Two proposed lower bounds for masses 5, 1 and ∞ and charges −1, −3/2 and 12

In the 3D continuum (ħ = 1), three particles with masses 5, 1 and ∞ and charges −1, −3/2 and 12 have
H = p₁²/10 + p₂²/2 + 3/(2r₁₂) − 12/r₁₃ − 18/r₂₃.
E is the bottom of the spectrum, with particle 3 fixed.
Test these claims.
(a) In exp(−60r₁₃ − 18r₂₃), H has a mean of −497.544 and a variance of 482.5. Free particles have energy 0, so by Temple's inequality E ≥ −497.544 − 482.5/497.544.
(b) Particle 1 has at least −360, and screens particle 2's attraction from 18 to 33/2, so E ≥ −360 − 1·(33/2)²/2.

Final and intermediate bounds are rounded outwards (lower ones down, upper ones up) unless marked otherwise, with their coefficients rounded in the safe direction and a claim's variance up. The gap comes from the printed bounds.

1. A trial state. Any state's mean energy bounds E from above. Put r₁₂ = x + y, r₁₃ = x + z, r₂₃ = y + z, with volume r₁₂r₁₃r₂₃ dx dy dz. For the weight exp(−αx − βy − γz), let Π = αβγ. In units of 1/Π³, the overlap (the integral of 1) is 2(α + β + γ)(αβ + αγ + βγ) − 4Π, and the integral of 1/r₁₂ is 2α²β² + (α + β + γ)Π. By parts, ψ = e^(−F) has ⟨p²⟩ = ⟨∇²F⟩/2. Take ψ = exp(−7r₁₃/2 − r₂₃).
ψ² has (α, β, γ) = (7, 2, 9), Π = 126 and overlap 2·18·95 − 4·126 = 2916. 1/r₁₂ gives 2·14² + 2268 = 2660, 1/r₁₃ gives 2·63² + 2268 = 10206 and 1/r₂₃ gives 2·18² + 2268 = 2916.
Then p₁² gives (7/2)·10206 = 35721 and p₂² gives 2916. The kinetic energy is 0.1·35721 + (1/2)·2916 = 5030.1 and the net attraction is −(3/2)·2660 + 12·10206 + 18·2916 = 170970.
Multiplying the exponents by λ gives ⟨H⟩ ≤ 1.725λ² − 58.6316λ. At λ ≈ 16.99, E ≤ −58.6316²/(4·1.725) ≤ −498.21.

2. A bound that holds. Without 3/(2r₁₂) the ground state is exp(−60r₁₃ − 18r₂₃), at −360 − 162 = −522, and the next level is 243/2 higher. The bare ground state has ⟨r₁₂⟩ = 3/120 + 3/36 − (3·60² + 7·60·18 + 3·18²)/(2·78³) ≤ 0.08797, so by Cauchy–Schwarz 3/(2r₁₂) is at least (3/2)/0.08797 times its projector. That lifts this one state and leaves the next level where it is.
E ≥ −522 + min((3/2)/0.08797, 243/2) ≥ −504.95.

3. The claims.
(a) comes to about −498.51, which the bounds here don't decide. The argument fails. Temple needs the rest of the spectrum to lie above 0, but a continuum already starts at −360.
(b) comes to −496.13 (rounded down), and is false: the trial state lies at least 2.08 below it. By Newton's theorem 3/(2r₂₃) is the most that a spherical cloud can repel, so this is an upper bound.

Result: −504.95 ≤ E ≤ −498.21. The gap is 1.4% of the trial state's total binding, 498.21.